Size consistency of a 2-RDM bound: 6 electrons in 4 orbitals of ozone with its O1–O2–O3 angle at 155°, far from 4 electrons in 4 orbitals of chlorocarbene with its C–H bond stretched to 1.70 Å

A. Ozone (O₃, SMILES O=[O+][O-], with its heavy atoms numbered from the left), with its O1–O2–O3 angle set to 155°. Bond lengths in Å: O1–O2, O2–O3 1.24. We keep 6 electrons in 4 atom-centred combinations of RHF/cc-pVDZ orbitals, and freeze the other 18. They are 1 = sp(O2), 2 = p(O1), 3 = p(O2), 4 = p(O3).

B. Chlorocarbene (CHCl, SMILES [CH]Cl), with its C–H bond stretched from 1.11 to 1.70 Å. We keep 4 electrons in 4 atom-centred combinations of RHF/cc-pVDZ orbitals, and freeze the other 20. They are 5 = sp(C→H), 6 = s(H), 7 = sp(C), 8 = p(C).

H = Σ h_pq E_pq + ½ Σ (pq|rs)(E_pq E_rs − δ_qr E_ps), where E_pq = a_p†a_q + b_p†b_q, and a and b annihilate up and down electrons. Our bounds are for this finite model, defined by these rounded integrals, with h_pq = h_qp, (pq|rs) = (qp|rs) = (rs|pq) and all others zero. All energies are in millihartree.
h11 = −3660, h22 = −2458, h33 = −3488, h44 = −2458, h55 = −1813, h66 = −1369, h77 = −1965, h88 = −1658, h23 = −100, h24 = 14, h34 = −100, h56 = −135, h57 = −144, h67 = −65
(11|11) = 957, (11|22) = 370, (11|33) = 774, (11|44) = 370, (22|22) = 805, (22|33) = 386, (22|44) = 216, (33|33) = 848, (33|44) = 386, (44|44) = 805, (55|55) = 664, (55|66) = 349, (55|77) = 540, (55|88) = 538, (66|66) = 673, (66|77) = 268, (66|88) = 275, (77|77) = 650, (77|88) = 540, (88|88) = 566
(12|12) = 1, (13|13) = 72, (14|14) = 1, (23|23) = 5, (24|24) = 1, (34|34) = 5, (56|56) = 10, (57|57) = 74, (58|58) = 38, (67|67) = 3, (68|68) = 1, (78|78) = 91
(11|23) = −14, (11|24) = −1, (11|34) = −14, (22|23) = −4, (22|24) = 8, (22|34) = −8, (33|23) = −13, (33|24) = −1, (33|34) = −13, (44|23) = −8, (44|24) = 8, (44|34) = −4, (55|56) = −10, (55|57) = 53, (55|67) = 5, (66|56) = 6, (66|57) = 46, (66|67) = −14, (77|56) = −22, (77|57) = −20, (77|67) = 12, (88|56) = −17, (88|57) = 14, (88|67) = 6
(12|13) = −3, (13|14) = −3, (23|24) = −1, (23|34) = −1, (24|34) = −1, (56|57) = 8, (57|67) = −9, (58|68) = −1, (58|78) = 23, (68|78) = 1

A and B are so far apart that they don't interact, but we treat them as one system, so N = 10. Does the error of a lower bound add over the two, and how cheaply can we bound the energy E of the lowest singlet to within 0.15, using no density matrix that covers a whole molecule? The variational 2-RDM (two-electron reduced density matrix) lower bound, or bootstrap, is a semidefinite program. Its unknowns are the one- and two-body moments (expectation values), and it minimizes ⟨H⟩ under conditions that the true state meets. The moments that it finds, the minimizer, need not be those of any state. They can be taken real, and averaged over spin rotations, the changes of orbitals' signs that leave H unchanged and a common phase of A's orbitals. We start with the sum rules ⟨N⟩ = 10, ⟨E_pq N⟩ = 10⟨E_pq⟩ and ⟨S²⟩ = 0, and with ⟨O†O⟩ ≥ 0 for every O that removes two electrons (the P condition), adds two (Q) or moves one (G). At each step we try further conditions, going on to larger ones, up to a limit, if none gains much. We shortlist them by their results, and from that list keep the cheapest that meets the target, or else the cheapest that gains at least half as much as the best.

For orbital 1, say, α1 = a1†a1, β1 = b1†b1, α1′ = 1 − α1, n1 = E11, m1 = 2 − n1, q1 = n1 − 1, S1 is its spin, and z1, s1 and d1 project on zero, single and double occupation. A configuration lists the number of electrons in each orbital. The upper bound comes from a trial state, here the lowest singlet eigenvector, at −16306.356. Its main configurations, with their weights rounded down, are 21211120 23.4%, 22111120 18.7%, 21121120 18.7%, 22021120 5.7%, 21210220 4.6%, 21212020 4.5%. Numbers are computed in floating point unless they are called proved. Proved bounds are rounded outwards. Unproved energies and gains can be off by 1 in their last digit, as we round them so that they add up. Working uses the printed numbers, an expectation value given without working uses the unrounded moments, and a 0 may be a small number rounded.

The best way to share the electrons is A with 6 electrons and spin 0, at −11505.286, and B with 4 electrons and spin 0, at −4801.070. On each alone, P, Q and G leave gaps of 0.000 and 1.789, which add up to 1.789. H has no terms that link A and B, so equally good minimizers can differ in the moments that do, and a difference or violation there may cost no energy.

Step 1. P, Q and G give −16309.366, which leaves a gap of 3.010. We show a few of the moments, rounded, in units of 10⁻⁵. We mostly pick ones that differ a lot from the trial state's, or that a test below depends on.
moment | meaning | trial state | minimizer
n8 | electrons in p(C) of B | 4443 | 6115
s6 | s(H) of B singly occupied | 71699 | 72215
q5q6 | excess electrons in sp(C→H) of B times excess electrons in s(H) of B | −27934 | −27485
S6·S8 | spin correlation of s(H) of B and p(C) of B | 0 | −384
E57 | an electron from sp(C) of B to sp(C→H) of B | 3799 | 3690
E57m7 | an electron from sp(C) of B to sp(C→H) of B, times holes in sp(C) of B | 1 | −284
E67E56 | electrons from sp(C) of B to s(H) of B and from s(H) of B to sp(C→H) of B | −8954 | −5924
Against the trial state, the minimizer changes the terms of H that move no electrons by −1.12. Among the others, it saves most on moving an electron from sp(C) of B to sp(C→H) of B (−1.21), then two electrons from sp(C→H) of B and sp(C) of B to p(C) of B (−0.98), then a pair from sp(C) of B to p(C) of B (−0.86).

From the trial state to the minimizer, A's mean number of electrons goes 6.0000 → 5.9983, its variance 0.0000 → 0.0009 and its squared spin 0.0000 → 0.0109. A's energy changes by −0.01069, and B's by −2.99978.

To find the numbered tests, we scan thousands of simple inequalities at the minimizer, and pick a few that it breaks, favouring short ones with a large estimated gain.

(1) An orbital that is empty or doubly occupied acts as a spin ½ (Anderson's pseudospin), which adding a pair flips. W = ¼[(n5 − 1)(n6 − 1) + (E56² + E65²)] is a product of the pseudospins of sp(C→H) of B and s(H) of B. It is ¼ or −¾ if neither is singly occupied, and otherwise 0. So W ≤ ¼(1 − s6).
⟨¼(1 − s6) − W⟩ = ⟨¼ − ¼ s6 − ¼ q5q6 − ½ E65²⟩ = 25000 − ¼(72215) − ¼(−27485) − ½(27671) = −18, which is impossible. The trial state gives 12.9. Mixing in 18/30.9 ≈ 58% of the trial state would repair it, so alone it can close at most that much of the gap.

Erdahl's T2 condition is ⟨O†O + OO†⟩ ≥ 0 for any sum O of products of a creator followed by two annihilators. The three-body terms cancel.
(2) This tests the amplitude for moving an electron from sp(C) of B to sp(C→H) of B with the T2 operators u = b7†a5a6, v = b7†a6a7 and w = b6†a6a7, writing (u,v) for ⟨u†v + vu†⟩.
(u,u) = ⟨α5α6β7′ + α5′α6′β7⟩ = ⟨¼ − ¼ q5 − ¼ q6 + ¼ q5q6 + ¼ q5m7 + ¼ q6m7 + ⅓ S5·S6 + ⅓ S5·S7 + ⅓ S6·S7⟩ = 25000 − ¼(−583) − ¼(802) + ¼(−27485) + ¼(383) + ¼(25) + ⅓(−53799) + ⅓(0) + ⅓(−151) ≈ 193
(v,v) = ⟨α6α7β7′ + α6′α7′β7⟩ = ⟨½ m7 − z7 + ⅔ S6·S7⟩ = ½(6164) − 2640 + ⅔(−151) ≈ 341
(w,w) = ⟨α6β6′α7 + α6′β6α7′⟩ = ⟨½ s6 + ⅔ S6·S7⟩ = ½(72215) + ⅔(−151) ≈ 36007
(u,v) = ⟨a5†a7 − a5†a7α6 − a5†a7β7′⟩ = ⟨⅓ E57 − ½ E57m7 − ⅙ E57q6 + ⅙ E67E56⟩ = ⅓(3690) − ½(−284) − ⅙(−1285) + ⅙(−5924) ≈ 599
(u,w) = ⟨a5†b6†b7a7⟩ = ⟨½ E57E67⟩ = ½(6307) = 3153.5
(v,w) = ⟨−b6†b7α6 + b6†b7α7′⟩ = ⟨−½ E67n6 + ½ E67m7⟩ = −½(1703) + ½(448) = −627.5
For O = 10u − 8v − w, (O,O) = 100(193) + 64(341) + 36007 − 160(599) − 20(3153.5) + 16(−627.5) = −91819, which is impossible. The trial state gives 1034.

T1 is like T2, but for products of three annihilators. T2′ extends T2 by letting each of its two squares add its own single annihilators, on any of the same orbitals, to O. Braces limit O to some orbitals. Three sets in braces give the orbitals for each of O's three factors. Doublet or quartet limits O to that spin. We can ask that a few orbitals have a positive reduced density matrix, with only the electron numbers and spins that the other orbitals can complete. Its higher moments are new unknowns, shared with any other condition on those orbitals.
A condition's cost is its number of Lagrange multipliers: one for an equation or inequality, and r(r + 1)/2 for each spin block with r rows, which makes 6304 for P, Q and G. Its least eigenvalue is that of its matrix at the current minimizer, in the moments' units, with a row for each distinct product of operators. Its gain is the rise in the bound when we add it and solve again. A density matrix has a row for each allowed state. Higher moments are chosen to make the least eigenvalue as large as possible, even where kept conditions share them.
We usually include T1 or T2 on one whole molecule, drawn at random. To search for good orbitals for another condition, we estimate the gains of many choices, solve with up to three of the most promising, and list the best. Other candidates may just take the orbitals of a numbered test. In all we solve with 14 conditions, and list 10.
condition | cost | least eigenvalue | gain
(1) alone | 1 | – | 0.011
(2) with any coefficients | 6 | −559 | 0.958
density matrix of {5,6} | 15 | −18 | 0.068
T1 on {2,3,4} | 37 | −369 | 0.613
density matrix of {5,6,7} | 105 | −65 | 2.271
T1 on {1,2,3,4} | 220 | −412 | 0.750
T2′ on {5,7}†{5,6}{5,6,7} | 274 | −631 | 1.350
quartet T2 on {5,6,7,8} | 300 | −734 | 2.016
(2) for every choice of orbitals | 336 | – | 0.956
T2 on {5,6,7,8} | 2380 | −920 | 2.661
We keep the density matrix of {5,6,7}, and the gap falls to 0.739.

Step 2. The unit is now 10⁻⁴.
moment | meaning | trial state | minimizer
q5 | excess electrons in sp(C→H) of B | 7 | −31
q6 | excess electrons in s(H) of B | 57 | 97
m7n8 | holes in sp(C) of B times electrons in p(C) of B | 880 | 938
q6m7 | excess electrons in s(H) of B times holes in sp(C) of B | 33 | 60
E57² | a pair from sp(C) of B to sp(C→H) of B | −267 | −318

A's mean number of electrons goes 6.0000 → 5.9954, its variance 0.0000 → 0.0006 and its squared spin 0.0000 → 0.0072. A's energy changes by +0.360, and B's by −1.099.

(3) An odd number of electrons in molecule B leaves a net spin. With Y = q5 + q6 − m7 + n8 − 1 and T = S5 + S6 + S7 − S8, Y + 2Tz is odd, so its square is at least 1, and averaging over rotations gives 3Y² + 4T² ≥ 3.
⟨Y²⟩ = ⟨3 − 2 q5 − 2 q6 + 3 m7 − n8 − s5 − s6 + 2 z7 + 2 d8 + 2 q5q6 − 2 q5m7 + 2 q5n8 − 2 q6m7 + 2 q6n8 − 2 m7n8⟩ = 9915
⟨T²⟩ = ⟨¾ s5 + ¾ s6 + ¾ s7 + ¾ s8 + 2 S5·S6 + 2 S5·S7 − 2 S5·S8 + 2 S6·S7 − 2 S6·S8 − 2 S7·S8⟩ = 20
⟨3Y² + 4T² − 3⟩ = 3(9915) + 4(20) − 30000 = −175, which is impossible. The trial state gives 0.

(4) X = q5 + q6 + n8 − m7, the electrons in molecule B less 4, takes integer values, so X² ≥ X.
⟨X⟩ = ⟨q5 + q6 + n8 − m7⟩ = −31 + 97 + 510 − 531 = 45
⟨X²⟩ = ⟨2 + m7 + n8 − s5 − s6 + 2 z7 + 2 d8 + 2 q5q6 − 2 q5m7 + 2 q5n8 − 2 q6m7 + 2 q6n8 − 2 m7n8⟩ = 20000 + 531 + 510 − 7140 − 7173 + 2(243) + 2(232) + 2(−2778) − 2(57) + 2(−23) − 2(60) + 2(18) − 2(938) = 2
⟨½X(X − 1)⟩ = ½(2) − ½(45) = −21.5, which is impossible. The trial state gives 0.

We solve with 12 conditions, and list 8.
condition | cost | least eigenvalue | gain
(3) alone | 1 | – | 0.052
(4) alone | 1 | – | 0.169
T1 on {2,3,4} | 37 | −35 | 0.289
quartet T2 on {2,3,4} | 45 | −6.1 | 0.128
density matrix of {2,3,4} | 105 | −2.4 | 0.444
T1 on {1,2,3,4} | 220 | −39 | 0.392
T2′ on {3,4}†{2,3}{2,3,4} | 274 | −25 | 0.380
T2 on {5,6,7,8} | 2380 | −31 | 0.539
We keep T1 on {2,3,4}, and the gap falls to 0.450.

Step 3.
moment | meaning | trial state | minimizer
q5 | excess electrons in sp(C→H) of B | 7 | −19
m1q3 | holes in sp(O2) of A times excess electrons in p(O2) of A | 11 | 15
q3m7 | excess electrons in p(O2) of A times holes in sp(C) of B | 150 | 240
E65n8 | an electron from sp(C→H) of B to s(H) of B, times electrons in p(C) of B | 391 | 464
E85E87 | electrons from sp(C→H) of B to p(C) of B and from sp(C) of B to p(C) of B | −133 | −196

A's mean number of electrons goes 6.0000 → 5.9976, its variance 0.0000 → 0.0003 and its squared spin 0.0000 → 0.0012. A's energy changes by +0.326, and B's by −0.776.

(5) This tests the amplitude for moving an electron from sp(C) of B to s(H) of B with the T2 operators u = b6†a7b8, v = b7†a7b8 and w = b5†a7b8.
(u,u) = ⟨β6′α7β8 + β6α7′β8′⟩ = ⟨¼ m7 + ¼ n8 + ¼ q6m7 − ¼ q6n8 − ¼ m7n8 + ⅓ S6·S7 − ⅓ S6·S8 − ⅓ S7·S8⟩ = 20
(v,v) = ⟨α7β7′β8 + α7′β7β8′⟩ = ⟨½ m7 − z7 − ⅔ S7·S8⟩ = 19
(w,w) = ⟨β5′α7β8 + β5α7′β8′⟩ = ⟨¼ m7 + ¼ n8 + ¼ q5m7 − ¼ q5n8 − ¼ m7n8 + ⅓ S5·S7 − ⅓ S5·S8 − ⅓ S7·S8⟩ = 35
(u,v) = ⟨b6†b7α7′ − b6†b7β8⟩ = ⟨½ E67m7 − ⅙ E67n8 + ⅙ E87E68⟩ = 20
(u,w) = ⟨b6†b5α7′ − b6†b5β8⟩ = ⟨⅓ E65m7 − ⅙ E65n8 − ⅙ E67E75 + ⅙ E85E68⟩ = −24
(v,w) = ⟨b5†b7α7′ − b5†b7β8⟩ = ⟨½ E57m7 − ⅙ E57n8 + ⅙ E87E58⟩ = 7
For O = 2u − 2v + w, (O,O) = 4(20) + 4(19) + 35 − 8(20) + 4(−24) − 4(7) = −93, which is impossible. The trial state gives 6.8.

(6) An odd number of electrons in p(O1) of A, p(O2) of A and p(O3) of A leaves a net spin. With Y = 2 m1 − q2 − q3 − q4 and T = S2 + S3 + S4, Y + 2Tz is odd, so 3Y² + 4T² ≥ 3.
⟨Y²⟩ = ⟨3 + 4 m1 + 8 z1 − s2 − s3 − s4 − 4 m1q2 − 4 m1q3 − 4 m1q4 + 2 q2q3 + 2 q2q4 + 2 q3q4⟩ = 9956
⟨T²⟩ = ⟨¾ s2 + ¾ s3 + ¾ s4 + 2 S2·S3 + 2 S2·S4 + 2 S3·S4⟩ = 12
⟨3Y² + 4T² − 3⟩ = 3(9956) + 4(12) − 30000 = −84, which is impossible. The trial state gives 0.

We solve with 14 conditions, and list 10.
condition | cost | least eigenvalue | gain
(6) alone | 1 | – | 0.026
(5) with any coefficients | 6 | −11 | 0.072
T2 on {5,6,7}†{7}{8} | 27 | −12 | 0.086
T1 on {6,7,8} | 37 | −3.3 | 0.021
density matrix of {2,3,4} | 105 | −0.29 | 0.155
T1 on {6,8}{5,6,7}{6,7,8} | 146 | −20 | 0.339
T1 on {1,2,3,4} | 220 | −5.5 | 0.103
T2′ on {5,6,7}†{8}{6,7} | 231 | −15 | 0.109
quartet T2 on {5,6,7,8} | 300 | −20 | 0.296
T2 on {5,6,7,8} | 2380 | −25 | 0.363
We keep T1 on {6,8}{5,6,7}{6,7,8}, and the gap falls to 0.111.

In place of our additions, the density matrices of {1,2,3,4} and {5,6,7,8} would treat each molecule exactly, cost 1804 and leave 0.000. Since H conserves A's number of electrons, we could also fix it with further sum rules, and take the least of the bounds for all possible numbers. For those nearest the trial state's, P, Q and G alone then give −15766.993 for 5, −16308.284 for 6 and −15829.323 for 7.

Our three additions cost 288, and meet the target. Leaving out each addition in turn would lose 0.455, 0.099 and 0.339. For comparison, P, Q and G would leave 0.128 with all of T1 at a cost of 15792, or 0.002 with all of T2′ at a cost of 164856.

For the conditions that we kept, the Lagrange multipliers write H as a constant plus terms with nonnegative expectation values (a sum-of-squares certificate, too long to print). Rounding them and the trial state, checking in exact arithmetic and rounding the result outwards proves −16306.467 ≤ E ≤ −16306.355.
Evaluating the certificate in the trial state shows where the remaining gap is, rounded so as to add up: 0.011 in P, 0.047 in Q, 0.013 in G, 0.005 in the density matrix of {5,6,7}, 0.029 in T1 on {2,3,4} and 0.006 in T1 on {6,8}{5,6,7}{6,7,8}.